Pairing of 15 active nucleons in orbits of a spherical Nilsson potential: quasi-spin bounds

Above a frozen core, the model keeps four levels (0h9/2, 0i13/2, 1f7/2, 1f5/2) at ε = 0, 0.8, 0.9, 4.2 MeV, with room for 5, 7, 4, 3 time-reversed pairs. Of the 15 nucleons, one in 0h9/2 stays unpaired (seniority 1), and its fixed energy 0 is left out. With p_j pairs in level j, and S₊ = Σ S_j₊ creating a pair in any state,
H = 1.6 p₂ + 1.8 p₃ + 8.4 p₄ − G S₊S₋, G = 0.1 MeV.
Bound the lowest energy E in this sector.

Bounds are rounded outwards (lower ones down, upper ones up), and the terms that go into them to the safe side. Gaps come from the printed numbers, unless stated otherwise.

Blocking leaves Ω = 4, 7, 4, 3 places for 7 pairs. The levels are quasi-spins 2, 7/2, 2, 3/2, with S_j₊S_j₋ = p_j(Ω_j − p_j + 1). The Fermi sea p = (4, 3, 0, 0) gives E ≤ 4.8 − 0.1·(4·1 + 3·5) = 2.9. The total quasi-spin is ≤ 9, so its Casimir gives S₊S₋ ≤ 7·12 = 84 and E ≥ 4.8 − 0.1·84 = −3.6. The state φ that attains 84 fills each level to 7/18, and has energy (7/18)·43.6 − 8.4 ≤ 8.556.

Schur complement. The state φ draws 7 of 18 places without replacement, so its energy variance is (7·11/17)·[242.56/18 − (43.6/18)²] ≤ 34.4616. Orthogonal to φ the quasi-spin is ≤ 8, so S₊S₋ ≤ 6·11 and H ≥ 4.8 − 0.1·66 = −1.8. With φ's energy rounded down, the lower root of (8.5555 − E)(−1.8 − E) = 34.4616 gives E ≥ −4.450.

Pair vibrations (RPA). Close the lowest level, with four pairs and energy 0. Let b = S_j₋/√Ω_j above and S_j₊/√Ω_j below. Then b†b is at most the number of excitations and [b, b†] ≤ 1, so Bogoliubov's sum of squares for true bosons, if stable, still bounds H from below. Give the bosons the coupling 0.049, and bound the other 0.051 of G by the Casimir. The modes solve
4/z + 7/(1.6 − z) + 4/(1.8 − z) + 3/(8.4 − z) = 1/0.049.
At z = 0.9674 the left side is at most 4.13480 + 11.06545 + 4.80423 + 0.40363 < 1/0.049, so this chemical potential is stable, and the root below that is ≤ 0.3409. Its shift from the closed level gives the zero-point energy, and the three extra pairs count at the chemical potential, so E ≥ 0 + 3·0.9674 − (0.3409 − 0) − 0.051·84 ≥ −1.723.

Two-level pieces. Write H as a sum of three pieces, each with one step of the spectrum and a share of G, so that E is at least the sum of their minima. With q pairs above level k, a piece is tridiagonal in q, for two quasi-spins that Perron–Frobenius makes maximal.
k | piece | quasi-spins | q | lowest ≥
1 | 1.6 q − 0.069 S₊S₋ | 2, 7 | 3 to 7 | 1.2771
2 | 0.2 q − 0.009 S₊S₋ | 11/2, 7/2 | 0 to 7 | −0.4432
3 | 6.6 q − 0.022 S₊S₋ | 15/2, 3/2 | 0 to 3 | −1.3999
Piece 1 has diagonal (2.04, 2.95, 4.136, 5.598, 7.336) and off-diagonal −0.069·(√176, √300, 18, √224). Shifted by −1.2771, its pivots are 0.763, 0.575, 0.373, 0.185, 0.28 > 0.
Piece 2 has diagonal (−0.315, −0.187, −0.023, 0.177, 0.413, 0.685, 0.993, 1.337) and off-diagonal −0.009·(√245, √432, √525, √512, √405, √240, √77). Shifted by 0.4432, its pivots are 0.128, 0.101, 0.0751, 0.0541, 0.0898, 0.763, 1.41, 1.8 > 0.
Piece 3 has diagonal (−1.386, 5.214, 11.902, 18.678) and off-diagonal −0.022·(√189, √240, √165). Shifted by 1.3999, its pivots are 0.0139, 0.0329, 9.77, 20 > 0.
Summing all three, E ≥ −0.566.

Barta. No off-diagonal element of H is positive, so E is at least the least local energy Hψ/ψ of any ψ > 0. With the amplitude Π x_j^p_j on each placement of the 7 pairs, Hψ/ψ = Σ 2ε_j p_j − G[7 + (Σ p_j/x_j)(Σ (Ω_j − p_j) x_j)]. For x = 1, 0.412, 0.355, 0.0875, the five lowest of the 80 fillings p and the highest are
(0, 3, 4, 0): 12 − 0.1·(7 + 18.5492·5.9105) ≥ 0.336
(4, 0, 3, 0): 5.4 − 0.1·(7 + 12.4508·3.5015) ≥ 0.340
(0, 0, 4, 3): 32.4 − 0.1·(7 + 45.5534·6.884) ≥ 0.341
(4, 3, 0, 0): 4.8 − 0.1·(7 + 11.2816·3.3305) ≥ 0.342
(4, 1, 2, 0): 5.2 − 0.1·(7 + 12.061·3.4445) ≥ 0.345
(4, 0, 0, 3): 25.2 − 0.1·(7 + 38.2858·4.304) ≥ 8.021
So E ≥ 0.336.

The projected BCS state (S₁₊ + 0.36 S₂₊ + 0.31 S₃₊ + 0.051 S₄₊)⁷|blocked⟩/7! has a squared norm of about 0.597, the t⁷ coefficient of (1 + t)⁴ (1 + 0.1296 t)⁷ (1 + 0.0961 t)⁴ (1 + 0.002601 t)³. It has ⟨p⟩ ≈ 3.33, 2.49, 1.15, 0.0296 and, from unrounded values, Σ 2ε_j⟨p_j⟩ ≤ 6.30075 and ⟨S₊S₋⟩ ≥ 56.20438, so E ≤ 6.30075 − 0.1·56.20438 ≤ 0.6804. Barta's least and greatest local energies Hψ/ψ for a converged ψ > 0 (80 components, 10 ms) give 0.6756 ≤ E ≤ 0.6757, with ⟨p⟩ ≈ 3.34, 2.47, 1.16, 0.0294. That upper bound is a gain of 2.2243 MeV on the sea, of which this projected state misses 0.21%.

The column G = 0.1 gives the gap from each lower bound above to 0.6757, as a share of that gain. The other two use their own gains, and retuned, unrounded bounds.
method | G = 0.025 | G = 0.1 | G = 0.4 | time
Casimir | 674% | 192% | 47% | <1 ms
Schur | 1621% | 230% | 29% | <1 ms
bosons | 93% | 108% | 37% | 50 ms
two-level pieces | 178% | 56% | 7.2% | 30 ms
Barta | 39% | 15% | 2.2% | 40 ms